Extinction rate of a population with infection, pair annihilation and gap filling

Each site of an infinite chain is empty (0) or holds a particle (1). Strings of adjacent sites change as follows:
1 → 0 at rate 1
10 → 11 and 01 → 11 at rate 0.75 each
11 → 00 at rate 1.5
101 → 111 at rate 0.5
Bound the gap α above the empty state: the supremum of the rates at which the mean particle number decays exponentially from every finite start.

Bounds are rounded outwards (lower ones down, upper ones up). The percentage width comes from the printed bounds.

Let [w] count the occurrences of a pattern w, with * for any site, and let a prime denote the expected rate of change. Empty sites can be eliminated, as in [10] = [1] − [11]. Then
[1]′ = 0.5[1] − 4.5[11] + 0.5[1*1] − 0.5[111]
[11]′ = 1.5[1] − 5[11] + 2.5[1*1] − 5.5[111]
[111]′ = 1.5[11] + 2[1*1] − 9.5[111] + 1.25[1*11] + 1.25[11*1] − 5.5[1111]

Lower bounds. These equations need not close. It is enough to find a combination F, at least a multiple of the particle number, with F′ ≤ −γF in every finite configuration; then α ≥ γ.
- F = [1] has F′ = 0.5[1] − 4.5[11] + 0.5[1*1] − 0.5[111]. On the configurations 1, 11, 101, 111, 1001, 1011, 1101, 1111, −F′/F is −0.50, 1.75, −0.75, 2.50, −0.50, 0.83, 0.83, 2.88. In general −F′ + F = 5[11] + 0.5[001] ≥ 0, which does not show decay.
- F = 12[1] − 7[11] = 5[1] + 7[01] has F′ = −4.5[1] − 19[11] − 11.5[1*1] + 32.5[111]. On the configurations 1, 11, 101, 111, 1001, 1011, 1101, 1111, −F′/F is 0.38, 1.65, 0.85, 1.39, 0.38, 1.52, 1.52, 1.22. In general −F′ − 0.37F = 0.06[1] + 0.59[11] + 21[011] + 11.5[101] ≥ 0, so α ≥ 0.37.
- F = 15[1] − 14[11] + 6[111] = 7[1] + 2[01] + 6[010] has F′ = −13.5[1] + 11.5[11] − 15.5[1*1] + 12.5[111] + 7.5[1*11] + 7.5[11*1] − 33[1111]. On the configurations 1, 11, 101, 111, 1001, 1011, 1101, 1111, −F′/F is 0.90, 0.97, 1.42, 0.89, 0.90, 1.19, 1.19, 1.45. In general −F′ − 0.89F = 0.03[01] + 0.12[010] + 0.5[101] + 7.5[0101] + 1.23[0110] + 7.5[1010] + 16.77[1111] ≥ 0, so α ≥ 0.89.

Upper bounds. Ending the process once its particles span more than 3 sites only speeds the decay. The shapes 1, 11, 101, 111 then have the generator G = [[−2.5,1.5,0,0], [2,−5,0,1.5], [2,0,−5.5,2], [3,2,1,−7.5]]. The vector f = (8, 7, 7, 7) has −Gf = (9.5, 8.5, 8.5, 7.5) ≤ 1.22f, so α ≤ 1.22. Widths 2, 4, 6, 9, 12 with f optimized give 1.62, 1.062, 0.987, 0.9706, 0.96914 (the last in 4 s).

An F with F′ ≥ −γF likewise gives α ≤ γ. Linear programs over the patterns up to each length, verified in integers, give:
length | α ≥ | α ≤ | seconds
1 | fails (≈ −1.0) | 4.00 | 0.2
2 | 0.386 | 2.06 | 0.2
3 | 0.902 | 1.51 | 0.2
4 | 0.953 | 1.13 | 0.2
5 | 0.9667 | 1.023 | 0.4
6 | 0.96859 | 0.990 | 0.7
8 | 0.96900 | 0.9725 | 12

So 0.96900 ≤ α ≤ 0.96914, a width of 0.014% of the upper bound. Of the lengths tried, 2 is the first to prove exponential extinction.